Ternary alloy on the lattice of corner-sharing octahedra: how to share the energy among clusters

The infinite lattice of corner-sharing octahedra consists of the integer points (x, y, z) with exactly one odd coordinate, with metric R² = x² + y² + z². Each site holds an atom X, Y or Z. An X or Y has the energy −μ, and a pair of them has V, labelled by its symmetry class and species. Z has no energy.

class | R² | example | pairs per site
1 | 2 | (1,0,0) to (0,1,0) | 4
2 | 4 | (0,1,0) to (2,1,0), ends share 2 class-1 neighbours | 2

Bound the ground-state energy per site, E₀, for (V₁_XX, V₁_YY, V₁_XY, V₂_XX, V₂_YY, V₂_XY, μ_X, μ_Y) = (3, 2, 2, 1, 2, −1, 6, 17), (5, 1, 1, 4, 4, 2, 22, 13) and (8, 5, 5, 4, 3, −3, 10, 11).

With θ and P the fractions of sites and of ordered pairs that hold those species, the energy per site is E = 4V₁_XX P₁_XX + 4V₁_YY P₁_YY + 8V₁_XY P₁_XY + 2V₂_XX P₂_XX + 2V₂_YY P₂_YY + 4V₂_XY P₂_XY − μ_X θ_X − μ_Y θ_Y. If a cluster's energy ε averages to E over its symmetry images, then E₀ ≥ min ε. Equal shares divide each coefficient by the number of such terms in the cluster. Optimized shares, from a linear program, move weight between terms that are congruent under the lattice's symmetries. Consistent marginals also allow differences of congruent products that are not in H, which average to zero too. Every bound is checked exactly on all states. The clusters need not be nested, and a site's letter also stands for its value.

sites | cluster | terms in θ_X, θ_Y, P₁_XX, P₁_YY, P₁_XY, P₂_XX, P₂_YY, P₂_XY | states up to symmetry
4 | a (1,0,0), b (0,1,0), c (2,1,0), d (1,2,0) | 4, 4, 4, 4, 8, 2, 2, 4 | 21
6 | a (0,0,−1), b (1,0,0), c (0,1,0), d (2,1,0), e (1,2,0), f (0,0,1) | 6, 6, 8, 8, 16, 2, 2, 4 | 270
8 | a (1,0,0), b (0,1,0), c (2,1,0), d (1,2,0), e (0,0,1), f (2,0,1), g (0,2,1), k (2,2,1) | 8, 8, 12, 12, 24, 6, 6, 12 | 954

The 4-site cluster can be checked by hand. The table below lists its states up to symmetry, with their sums of the terms in θ_X, θ_Y, P₁_XX, P₁_YY, P₁_XY, P₂_XX, P₂_YY, P₂_XY, and their energies.
For (3, 2, 2, 1, 2, −1, 6, 17), equal shares for (θ_X, θ_Y, P₁_XX, P₁_YY, P₁_XY, P₂_XX, P₂_YY, P₂_XY) are (−3/2, −17/4, 3, 2, 2, 1, 2, −1), which gives ε₁ ≥ −7.
For (5, 1, 1, 4, 4, 2, 22, 13), equal shares are (−11/2, −13/4, 5, 1, 1, 4, 4, 2), which gives ε₂ ≥ −33/4.
For (8, 5, 5, 4, 3, −3, 10, 11), equal shares are (−5/2, −11/4, 8, 5, 5, 4, 3, −3), which gives ε₃ ≥ −33/4.

abcd | sums of its terms | 4ε₁ | 4ε₂ | 4ε₃
ZZZZ | 0, 0, 0, 0, 0, 0, 0, 0 | 0 | 0 | 0
ZZZX | 1, 0, 0, 0, 0, 0, 0, 0 | −6 | −22 | −10
ZZZY | 0, 1, 0, 0, 0, 0, 0, 0 | −17 | −13 | −11
ZZXX | 2, 0, 1, 0, 0, 0, 0, 0 | 0 | −24 | 12
ZZXY | 1, 1, 0, 0, 1, 0, 0, 0 | −15 | −31 | −1
ZZYY | 0, 2, 0, 1, 0, 0, 0, 0 | −26 | −22 | −2
ZXXZ | 2, 0, 0, 0, 0, 1, 0, 0 | −8 | −28 | −4
ZXXX | 3, 0, 2, 0, 0, 1, 0, 0 | 10 | −10 | 50
ZXXY | 2, 1, 0, 0, 2, 1, 0, 0 | −9 | −33 | 25
ZXYZ | 1, 1, 0, 0, 0, 0, 0, 1 | −27 | −27 | −33
ZXYX | 2, 1, 1, 0, 1, 0, 0, 1 | −13 | −25 | 9
ZXYY | 1, 2, 0, 1, 1, 0, 0, 1 | −28 | −32 | −4
ZYYZ | 0, 2, 0, 0, 0, 0, 1, 0 | −26 | −10 | −10
ZYYX | 1, 2, 0, 0, 2, 0, 1, 0 | −16 | −24 | 20
ZYYY | 0, 3, 0, 2, 0, 0, 1, 0 | −27 | −15 | 19
XXXX | 4, 0, 4, 0, 0, 2, 0, 0 | 32 | 24 | 120
XXXY | 3, 1, 2, 0, 2, 1, 0, 1 | 5 | −7 | 67
XXYY | 2, 2, 1, 1, 2, 0, 0, 2 | −18 | −22 | 26
XYYX | 2, 2, 0, 0, 4, 1, 1, 0 | −2 | −22 | 66
XYYY | 1, 3, 0, 2, 2, 0, 1, 1 | −21 | −21 | 37
YYYY | 0, 4, 0, 4, 0, 0, 2, 0 | −20 | −4 | 60

For (3, 2, 2, 1, 2, −1, 6, 17), take species X at (1,2,0), (3,2,0), (0,0,1), (2,1,2), (2,3,2), (0,0,3); species Z at (0,1,0), (0,3,0), (2,2,1), (1,0,2), (3,0,2), (2,2,3); otherwise species Y, with periods (4,0,0), (0,4,0), (0,0,4) (24-site cell). Its moments (θ_X, θ_Y, P₁_XX, P₁_YY, P₁_XY, P₂_XX, P₂_YY, P₂_XY) are (1/4, 1/2, 0, 1/4, 1/8, 0, 0, 1/4), so E₀ ≤ −7. The table gives a lowest state of each cluster under equal shares, and its lower bounds. Gaps, in brackets, are relative to the ordering energy (a uniformly random configuration’s energy minus this one’s), −31/9 + 7 = 32/9. Consistent marginals gain nothing over optimized shares on these clusters. An entry “same” repeats the bound to its left.

sites | lowest state | equal | optimized
4 | ZXYY | −7 | same
6 | YZZYYY | −31/3 (94%) | −7
8 | ZZYYXYYX | −8 (28%) | −7

So E₀ = −7. On 6 sites equal shares pick YZZYYY, which, averaged over the cluster's symmetries, gives ⟨bʸ⟩ = 0 but ⟨aʸ⟩ = 1 (aˣ is 1 if a holds X, and otherwise 0), although these are congruent.

For (5, 1, 1, 4, 4, 2, 22, 13), take species Y at (0,1,0), (0,0,1), (1,0,2), (0,0,3); species X at (1,0,0), (1,2,0), (0,1,2), (0,3,2); otherwise species Z, with periods (2,2,0), (2,−2,0), (2,0,4) (12-site cell). Its moments are (1/3, 1/3, 0, 1/12, 1/6, 1/6, 0, 1/12), so E₀ ≤ −8. Gaps, in brackets, are relative to the ordering energy, −49/9 + 8 = 23/9. Consistent marginals gain nothing over optimized shares on these clusters.

sites | lowest state | equal | optimized
4 | ZXXY | −33/4 (9.8%) | same
6 | XZZXYX | −38/3 (183%) | −8
8 | ZZXYXYXZ | −17/2 (20%) | −8

So E₀ = −8. On 6 sites equal shares pick XZZXYX, which gives ⟨bˣ⟩ = 0 but ⟨aˣ⟩ = 1.

For (8, 5, 5, 4, 3, −3, 10, 11), take species Y at (1,0,0); species X at (1,0,2); otherwise species Z, with periods (2,2,0), (2,0,2), (0,2,2) (6-site cell). Its moments are (1/6, 1/6, 0, 0, 0, 0, 0, 1/6), so E₀ ≤ −11/2. Gaps, in brackets, are relative to the ordering energy, 31/9 + 11/2 = 161/18. Consistent marginals gain nothing over optimized shares on these clusters.

sites | lowest state | equal | optimized
4 | ZXYZ | −33/4 (31%) | same
6 | ZZXYZZ | −13/2 (11%) | −11/2
8 | ZZZZXYYX | −37/4 (42%) | −11/2

So E₀ = −11/2. On 6 sites equal shares pick ZZXYZZ, which gives ⟨dʸ⟩ = 1/2 but ⟨aʸ⟩ = 0.

The linear programs for the two largest clusters took 0.1 s on 6 sites and 0.4 s on 8 sites.